One electron on the bare nuclei of silicon tetrafluoride

The 5 nuclei of F₄Si are fixed by this idealized Z-matrix, in bohr and degrees:
F1
Si2 F1 3.05
F3 Si2 3.05 F1 109.5
F4 Si2 3.05 F1 109.5 F3 −120
F5 Si2 3.05 F1 109.5 F3 120
One nonrelativistic electron in ℝ³ has H = −½Δ − Σ Zᵢ/rᵢ in atomic units. We enclose the deepest levels of this ion, F₄Si⁴⁹⁺.

Bounds are rounded outwards (lower ones down, upper ones up). Percentages come from the printed numbers.

Near a nucleus Z, the other 4 attract by Φ + U₁ + U₂ + …, where the multipole Uₗ has the angular mean square (Mₗrˡ)²/(2l+1), so M₁ is the field. Its 1s level should be near e = −Z²/2 − Φ. Distances are shown rounded, but all sums use them unrounded.
F1: Φ = 14/3.05 + 3×9/4.98 ≈ 10.010, so e ≈ −50.510. The fields, 1.5 from Si2, 0.36 from F3, 0.36 from F4 and 0.36 from F5, combine to M₁ = 2.39; M₂ = 0.603 and M₃ = 0.168.
Si2: Φ = 4×9/3.05 ≈ 11.803, so e ≈ −109.803. The fields, 0.97 from F1, 0.97 from F3, 0.97 from F4 and 0.97 from F5, combine to M₁ = 0.0014; M₂ = 0.00045 and M₃ = 0.310.
F3, F4 and F5: Φ = 3×9/4.98 + 14/3.05 ≈ 10.011, so e ≈ −50.511. The fields at F3, 1.5 from Si2, 0.36 from F4, 0.36 from F5 and 0.36 from F1, combine to M₁ = 2.39; M₂ = 0.603 and M₃ = 0.168.

Cutting space into disjoint balls and their exterior, with Neumann conditions, lowers every level. For a nucleus alone in a ball of radius d, the slopes of hydrogen's regular s and p solutions at Zd give floors, in units of Z²: Si (d = 0.9) has its first two levels above −0.501×196 and −0.129×196; F (d = 1.1) has its first two levels above −0.501×81 and −0.142×81. In Si2's ball the others attract by at most Σ Z/(distance − 0.9) ≈ 4×9/2.15, which rounds up to 16.8. The exterior's potential is harmonic, so it is lowest on some ball's surface. For each ball, here are that attraction, the floors under its first two levels, and the floor under the potential on its surface.
ball | others | first | second | surface
F1, F3, F4, F5 | 14.2 | −54.8 | −25.8 | −22.4
Si2 | 16.8 | −115.0 | −42.1 | −32.4
So at most 5 levels lie under ρ = −42.1, set by Si2's second level, and the ground energy is at least −115, against −1250 for the united atom.

With that count, Temple's lower bound lies about σ²/(−42.1 − e) under the energy of a trial function with variance σ². A plain 1s has σ² ≈ M₁²/Z² + 9M₂²/2Z⁴ + 45M₃²/Z⁶. The factor 1 + Σ Uₗ(1/(lZ²) + r/((l+1)Z)), over l ≤ L, cancels those multipoles and gains about 9M₁²/4Z⁴ + 15M₂²/2Z⁶ + 525M₃²/8Z⁸.
F1: σ² ≈ 2.39²/81 + 0.603²/1458 + 0.168²/11810 ≈ 0.071, and with every remainder bounded it is at most 0.071, costing 0.071/8.41 = 0.0084. Polarizing gains 0.0020 + 5.1×10⁻⁶ + 4.3×10⁻⁸, and leaves σ² ≤ 0.00039, 3.3×10⁻⁵, 2.9×10⁻⁵ for L = 1, 2, 3.
Si2: σ² ≈ 0.0014²/196 + 0.00045²/8537 + 0.310²/167323 ≈ 5.8×10⁻⁷, and with every remainder bounded it is at most 5.9×10⁻⁷, costing 5.9×10⁻⁷/67.7 = 8.7×10⁻⁹. Polarizing gains 1.1×10⁻¹⁰ + 2.0×10⁻¹³ + 4.3×10⁻⁹, and leaves σ² ≤ 5.8×10⁻⁷, 5.8×10⁻⁷, 2.7×10⁻⁹ for L = 1, 2, 3.
F3, F4 and F5: σ² ≈ 2.39²/81 + 0.603²/1458 + 0.168²/11810 ≈ 0.071, and with every remainder bounded it is at most 0.072, costing 0.072/8.41 = 0.0086. Polarizing gains 0.0020 + 5.1×10⁻⁶ + 4.3×10⁻⁸, and leaves σ² ≤ 0.00039, 3.3×10⁻⁵, 2.9×10⁻⁵ for L = 1, 2, 3.

Lehmann's method treats the 5 functions together: if (H−λ)(H−ρ) is negative on the span of m of them, m levels lie between λ and ρ. Terms between sites are bounded by Cauchy–Schwarz. This and Ritz's upper bounds take 0.4 s of interval arithmetic. The table has each level's enclosure without polarization, its widths before rounding as L grows, and the best enclosure.
level | near | L=0 | widths at L=1, 2, 3 | best | width/Φ
1 | Si2 | [−109.8032786973, −109.8032786885] | 9×10⁻⁹, 9×10⁻⁹, 5×10⁻¹¹ | [−109.803278693, −109.803278692] | 8×10⁻⁹%
2 | F3/F4/F5 | [−50.5200, −50.5114] | 5×10⁻⁵, 3×10⁻⁶, 3×10⁻⁶ | [−50.513465, −50.513461] | 4×10⁻⁵%
3 | F3/F4/F5 | [−50.5200, −50.5114] | 5×10⁻⁵, 3×10⁻⁶, 3×10⁻⁶ | [−50.513465, −50.513461] | 4×10⁻⁵%
4 | F3/F4/F5 | [−50.5200, −50.5114] | 5×10⁻⁵, 3×10⁻⁶, 3×10⁻⁶ | [−50.513465, −50.513461] | 4×10⁻⁵%
5 | F1 | [−50.5187, −50.5102] | 5×10⁻⁵, 3×10⁻⁶, 3×10⁻⁶ | [−50.512181, −50.512177] | 4×10⁻⁵%

F4 and F5, 4.98 apart, have an element of H − e of at most 1×10⁻¹⁰ between their functions. Levels 3 and 4 aren't resolved, and differ by at most 4.0×10⁻⁶. Only the rounding of the Z-matrix makes Φ differ within {F1, F3, F4, F5}, which symmetry would make equivalent. To more digits F1's e is in [−50.5102035, −50.5102034], so level 5 lies between 0.00197 and 0.00198 below it. The balls' −115 was 4.7% too low.